Hydrogen in a spherical cavity with a harmonic potential: Temple and Lehmann bounds

In atomic units, H = −½∇² − 1/r + 0.005r² acts in the 3D continuum region r < 4, with ψ = 0 at r = 4. Enclose E, the lowest level with ℓ = 1. Levels are counted within that sector.

Bounds, including intermediate ones, are rounded outwards (lower ones down, upper ones up). Gaps and percentages come from the printed numbers.

If E < ρ ≤ E₂, the second level, then (H − E)(H − ρ) ≥ 0. That gives Temple's E ≥ ⟨H⟩ − variance/(ρ − ⟨H⟩) whenever ⟨H⟩ < ρ. The term 0.005r² is at least 0. Removing the wall at r = 4 lowers every level, to the Coulomb level n = 1 + 2 = 3, so E₂ ≥ −1²/(2·3²) ≥ −0.05556. A share 0.26 of the kinetic energy holds −1/r above its level n = 2, −0.125/0.26. The other 0.74 sees the empty cavity, whose second level exceeds 1.864, so E₂ ≥ 0.74·1.864 − 0.125/0.26 ≥ 0.8985. The tangent 1/r ≤ (5/8)/r² + 2/5 turns the empty cavity's Bessel order 3/2 into 1. That function's second positive zero exceeds 7.015, so E₂ ≥ 7.015²/32 − 2/5 ≥ 1.137. Rounding down, take ρ = 1.1.

Put r = 4x and write the radial function as r f(x). On 0 < x < 1,
  Hf = [−25x f″ − 100f′ − (200 − 64x³)f]/(800x).
The measure is x⁴ dx, and f needs f(1) = 0. The first three basis functions are
  f₁ = 1 − x,  Hf₁ = −(1/8)/x + 1/4 + (2/25)x² − (2/25)x³
  f₂ = x − x²,  Hf₂ = −(1/8)/x + 1/16 + (1/4)x + (2/25)x³ − (2/25)x⁴
  f₃ = x² − x³,  Hf₃ = −5/16 + (5/16)x + (1/4)x² + (2/25)x⁴ − (2/25)x⁵
i, j | ⟨fᵢ, fⱼ⟩ | ⟨fᵢ, Hfⱼ⟩ | ⟨Hfᵢ, Hfⱼ⟩
1, 1 | 1/105 | 121/50400 | 161771/69300000
1, 2 | 1/168 | 253/126000 | 3295627/1108800000
2, 2 | 1/252 | 2699/1386000 | 474941/120120000
1, 3 | 1/252 | 4573/2772000 | 9464509/2882880000
2, 3 | 1/360 | 19219/11088000 | 925609/205920000
3, 3 | 1/495 | 23509/14414400 | ≈0.00529103424

Alone, f₁ has ⟨H⟩ = 121/480 ≈ 0.2521 and variance 0.1816. Subtracting 0.1816/0.8479 ≈ 0.2142 gives E ≥ 0.037.
The 2×2 secular equation 825000ε² − 1456100ε + 224697 = 0 has roots 0.17086 and 1.5942 (rounded up), so E ≤ 0.17086. Lehmann's vector, which maximizes the Temple bound, is near
  f = 3f₁ − 2f₂ = 3 − 5x + 2x²,
  Hf = −(1/8)/x + 5/8 − ½x + (6/25)x² − (2/5)x³ + (4/25)x⁴,
with ⟨H⟩ = 2939/16720 ≈ 0.17578 and variance 0.007493. Subtracting 0.007493/0.9242 ≈ 0.00811 gives E ≥ 0.16767.
The 3×3 secular equation ε³ − 5.43969ε² + 6.05116ε − 0.873372 ≈ 0 has roots 0.16930, 1.2991 and 3.9714 (rounded up), so E ≤ 0.16930. Lehmann's vector is near
  f = 9f₁ − 10f₂ + 3f₃ = 9 − 19x + 13x² − 3x³,
  Hf = (1/8)/x + 11/16 − (25/16)x + (147/100)x² − (38/25)x³ + (26/25)x⁴ − (6/25)x⁵,
with ⟨H⟩ ≈ 0.1693005 and variance 4.956e-5. Subtracting 4.956e-5/0.9307 ≈ 0.0000533 gives E ≥ 0.1692472.

More polynomials close the gap, which is given relative to Δ = E₂ − E ≈ 1.12:
functions | Ritz upper | Temple with Ritz's vector | Lehmann lower | gap/Δ | seconds
1 | 0.26 | 0.03 | 0.03 | 0.21 | 0.001
2 | 0.1709 | 0.1602 | 0.1679 | 0.0027 | 0.002
3 | 0.169294 | 0.169231 | 0.169251 | 3.8e-5 | 0.003
4 | 0.1692866 | 0.1692671 | 0.1692780 | 7.7e-6 | 0.004
6 | 0.1692856735 | 0.1692856556 | 0.1692856649 | 7.7e-9 | 0.008

The lower bound that each floor gives, with three functions (the last is min Hψ/ψ for a polynomial with one node):
floor | ρ | Lehmann
free atom | −0.05556 | no bound
shared kinetic energy | 0.8985 | 0.1692357
inverse-square tangent | 1.137 | 0.1692544
local energy | 1.28 | 0.1692735
At ρ = 1.1, raising the lower bound from 0.169251 to 0.1692856649 closes 81% of the 3-function gap.

Local-energy bounds on the same level as the outer wall moves:
outer wall's r | lower | upper
2.8 | 0.6167 | 0.6168
3.6 | 0.2619 | 0.2620
4 | 0.1692 | 0.1693
5.2 | 0.0315 | 0.0316